A strict-correlation bound on the ground state of two electrons hopping on 11 sites of a triangular lattice

A finite lattice model has two spin-polarized electrons, at most one per site. Along two unit vectors at 60°, the sites are A (1,0), B (3,0), C (1,1), D (2,1), E (3,1), F (0,2), G (1,2), H (3,2), J (0,3), K (1,3), L (0,4):

  A   B
   C D E
  F G   H
   J K
    L

The Coulomb pair energy 60/r is rounded to w = 60, 35, 30, 23, 20, 17, 17 at squared distances r² = 1, 3, 4, 7, 9, 12, 13. A trap 12r² around G gives the rounded site energies v = A 48, B 48, C 12, D 12, E 36, F 12, G 0, H 48, J 12, K 12, L 36. With n_i counting the particles on site i, the Hamiltonian is Ĥ = T + Σ v_i n_i + W, where W is the total repulsion and T hops with amplitude −t = −5 along the bonds AC, BD, BE, CD, CF, CG, DE, DG, EH, FG, FJ, GJ, GK, JK, JL, KL. E₀ is its lowest eigenvalue.

Bounds are rounded outwards (lower ones down, upper ones up). Gaps come from the printed numbers.

The pair energies are
   B  C  D  E  F  G  H  J  K  L
A 30 60 35 23 35 30 17 23 20 17
B    35 60 60 23 30 30 20 23 17
C       60 30 60 60 23 35 30 23
D          60 35 60 35 30 35 23
E             23 35 60 23 30 20
F                60 20 60 35 30
G                   30 60 60 35
H                      23 35 23
J                         60 60
K                            60

Upper bounds. Without hopping, a best configuration (list of occupied sites) is CK, with repulsion 30 and site energy 24, so E₀ ≤ 54. A trial vector from diagonalizing 55 states gives E₀ ≤ 36.70, with ⟨n⟩ = A 0.01, B 0.02, C 0.35, D 0.47, E 0.04, F 0.09, G 0.14, H 0.001, J 0.42, K 0.37, L 0.08 (rounding makes them total 1.99). Gaps are relative to the 17.30 that hopping gains.

Lower bounds. For any potential u, Ĥ = (T + Σ (v_i + u_i) n_i) + (W − Σ u_i n_i). The first part describes free fermions, and is at least the sum of its lowest filled levels, which are rounded down here. The second is classical, and is at least its minimum over the 55 configurations.
1. Take u = 0. The filled levels sum to −9.76 + 5.59 = −4.17. The classical minimum is 17, at AH (tied with AL and BL). So E₀ ≥ 12.83 (gap 138%).
2. Take u = −v, which leaves bare hopping. The filled levels sum to −17.54 − 11.19 = −28.73. The classical minimum is 30 + 24 = 54, at CK (tied with DJ). So E₀ ≥ 25.27 (gap 66%).
3. Take the mean field of the trial occupations, Σ_{j≠i} w_ij ⟨n_j⟩, rounded and shifted: u = (7, 10, 14, 6, 12, 30, 49, 0, 11, 12, 17). The filled levels sum to 11.79 + 15.82 = 27.61. The classical minimum is 35 − 66 = −31, at GL. So E₀ ≥ −3.39 (gap 232%).
4. Maximize over u, which is Kohn–Sham theory with the strictly correlated functional, and round: u = (0, 0, 20, 19, 5, 25, 39, 0, 20, 19, 5). The filled levels sum to 17.16 + 23.78 = 40.94. The classical minimum is 30 − 39 = −9, at AG (tied with BG, CK, DF, DJ, EG, FK, GH and GL). So E₀ ≥ 31.94 (gap 28%).

Before u is rounded, mixtures of the free ground states and of the classical minima share one density, A 0.01, B 0.03, C 0.32, D 0.44, E 0.06, F 0.11, G 0.20, H 0.002, J 0.38, K 0.36, L 0.10 (uncertified; rounding makes them total 2.01). The determinant of the filled levels is itself a trial state, with energy at most 37.9. The gap of 4.76 has two sources: the trial vector lies 0.89 above step 4's sum of levels and 3.87 above its classical minimum. Eight of the vector's likeliest configurations are
configuration | repulsion W | Σu | W − Σu above its minimum | probability
DJ | 30 | 39 | 0 | 0.234
CK | 30 | 39 | 0 | 0.169
DK | 35 | 38 | 6 | 0.127
CJ | 35 | 40 | 4 | 0.126
DF | 35 | 44 | 0 | 0.042
DG | 60 | 58 | 11 | 0.038
GK | 60 | 58 | 11 | 0.031
DL | 23 | 24 | 8 | 0.030

Changing the hopping, with u optimized anew and each gap relative to that hopping's gain:
t | E₀ ≥, with u = 0 | E₀ ≥, best u | E₀ ≤ | gap
1 | 27.1 | 51.07 | 52.78 | 140%
3 | 21.3 | 42.17 | 45.87 | 46%
5 | 12.8 | 31.94 | 36.70 | 28%
10 | −11.7 | 4.95 | 10.73 | 13%
30 | −120.7 | −107.63 | −101.32 | 4.1%
100 | −519.6 | −508.29 | −502.11 | 1.1%